Sums of squares for a spin-½ chain with XXZ, XX and XZ terms

Each site n ∈ ℤ has a spin ½, with Pauli matrices Xₙ, Yₙ, Zₙ, and

H = Σₙ [−XₙXₙ₊₁Zₙ₊₂ + 0.25 XₙXₙ₊₁ + 0.5 XₙZₙ₊₁].

Bound the ground-state energy per site, e, by writing H as a constant plus squares.

Bounds are rounded outwards (lower ones down, upper ones up), but values after ≈ are rounded to the nearest. Gaps come from the printed numbers.

Term by term, e ≥ −1.75. Anticommuting terms do better, with a term shared among its translates where that helps: (0.25X₁Z₂ + 0.25X₂X₃ + 0.25X₂Z₃)² = 0.1875 and (−(1/3)X₁X₂Z₃ − (1/3)X₂X₃Z₄ − (1/3)X₃X₄Z₅)² = 1/3, so e ≥ −√0.1875 − √(1/3) ≥ −1.011.

A square A†A has a nonnegative mean, and a Pauli string's lies in [−1, 1]. Write ≃ for equality once summed over translates.
A = 3 + X₃ + X₂X₃ + 2X₃Z₄ − 2X₁X₂Z₃ − 2X₂X₃Z₄ has A†A = 23 − 6X₂ + 6X₃ + 6X₂X₃ + 12X₃Z₄ − 12X₁X₂Z₃ − 12X₂X₃Z₄ ≃ 23 + 6X₁X₂ + 12X₁Z₂ − 24X₁X₂Z₃.
The summand of H is then ≃ (1/24) A†A − 23/24, so e ≥ −23/24 ≈ −0.9583.

A better choice:
B = 12 + X₃ + 3X₂Z₃ + 3X₃X₄ + 4X₃Z₄ − 5X₁X₂Z₃ − 5X₂X₃Z₄ − 5X₃X₄Z₅ has B†B = 254 − 30X₁ − 40X₂ + 24X₃ + 6X₄ + 8Z₄ − 30Z₅ + 72X₂Z₃ + 72X₃X₄ + 96X₃Z₄ − 10X₄Z₅ − 10X₂Z₄ − 120X₁X₂Z₃ − 120X₂X₃Z₄ − 120X₃X₄Z₅ ≃ 254 − 40X₁ − 22Z₁ + 72X₁X₂ + 158X₁Z₂ − 10X₁Z₃ − 360X₁X₂Z₃.
C = 3 + 4X₁ + 3X₂ + 2Z₂ + 2X₁X₂ + 3X₁Z₂ + X₁X₂Z₃ has C†C = 52 + 48X₁ + 34X₂ + 36Z₂ + 4Z₃ + 36X₁X₂ + 34X₁Z₂ + 8X₂Z₃ + 6X₁Z₃ + 6X₁X₂Z₃ ≃ 52 + 82X₁ + 40Z₁ + 36X₁X₂ + 42X₁Z₂ + 6X₁Z₃ + 6X₁X₂Z₃.
The summand of H is then ≃ 0.0028 B†B + 0.0014 C†C − 0.784 − 0.0028 X₁ + 0.0056 Z₁ − 0.002 X₁X₂ − 0.0012 X₁Z₂ + 0.0196 X₁Z₃ − 0.0004 X₁X₂Z₃, so e ≥ −0.8156, after subtracting the sizes of the leftover strings.

Matrix-product states of bond dimension χ give e ≤ −0.672 (χ = 2), −0.683 (χ = 4), −0.684 (χ = 8) and −0.685 (χ = 16 to 32). From its unrounded means, the best has ⟨B†B⟩ = 29.7 and ⟨C†C⟩ = 10. With their weights these contribute 0.083 + 0.014 = 0.097 to its excess of about 0.131 over −0.8156, and the leftover strings the rest. The best product state found has −0.6264, which puts the correlation energy at about 0.0586. Gaps to −0.685 below are fractions of that.

A semidefinite program finds the best squares built from all strings, of limited length, in a window of sites, with leftover terms of H bounded by their size:

most factors | most sites spanned | window | strings | e ≥ | gap | time
1 | 1 | 4 | 13 | −1.560 | 15× | 0.02 s
1 | 1 | 12 | 37 | −1.560 | 15× | 0.04 s
2 | 2 | 4 | 40 | −0.871 | 317% | 0.04 s
2 | 2 | 10 | 112 | −0.862 | 302% | 0.5 s
2 | 3 | 6 | 100 | −0.785 | 171% | 0.3 s
3 | 3 | 4 | 112 | −0.807 | 208% | 0.1 s
3 | 3 | 6 | 208 | −0.732 | 80% | 2 s
2 | 3 | 10 | 184 | −0.783 | 167% | 2 s

So −0.732 ≤ e ≤ −0.685. The lower bound comes from the row (3, 3, 6), by a separate certificate that is not printed. The row (2, 3, 6) falls from −0.785 to −0.833 when the squares may not use XₙZₙ₊₂ anywhere, −0.826 without Xₙ, −0.821 without XₙZₙ₊₁, −0.806 without YₙZₙ₊₁, −0.803 without Zₙ, −0.800 without XₙXₙ₊₁, −0.796 without ZₙZₙ₊₁ and −0.793 without XₙYₙ₊₁. Other strings, which it uses no more than these, were not tested.

uncertified mean | best row's optimum | trial state
XₙXₙ₊₁Zₙ₊₂ | 0.509 | 0.436
XₙXₙ₊₁ | −0.155 | −0.234
XₙZₙ₊₁ | −0.369 | −0.381
Xₙ | −0.253 | −0.199
Zₙ | −0.065 | −0.098
XₙZₙ₊₂ | −0.083 | 0.035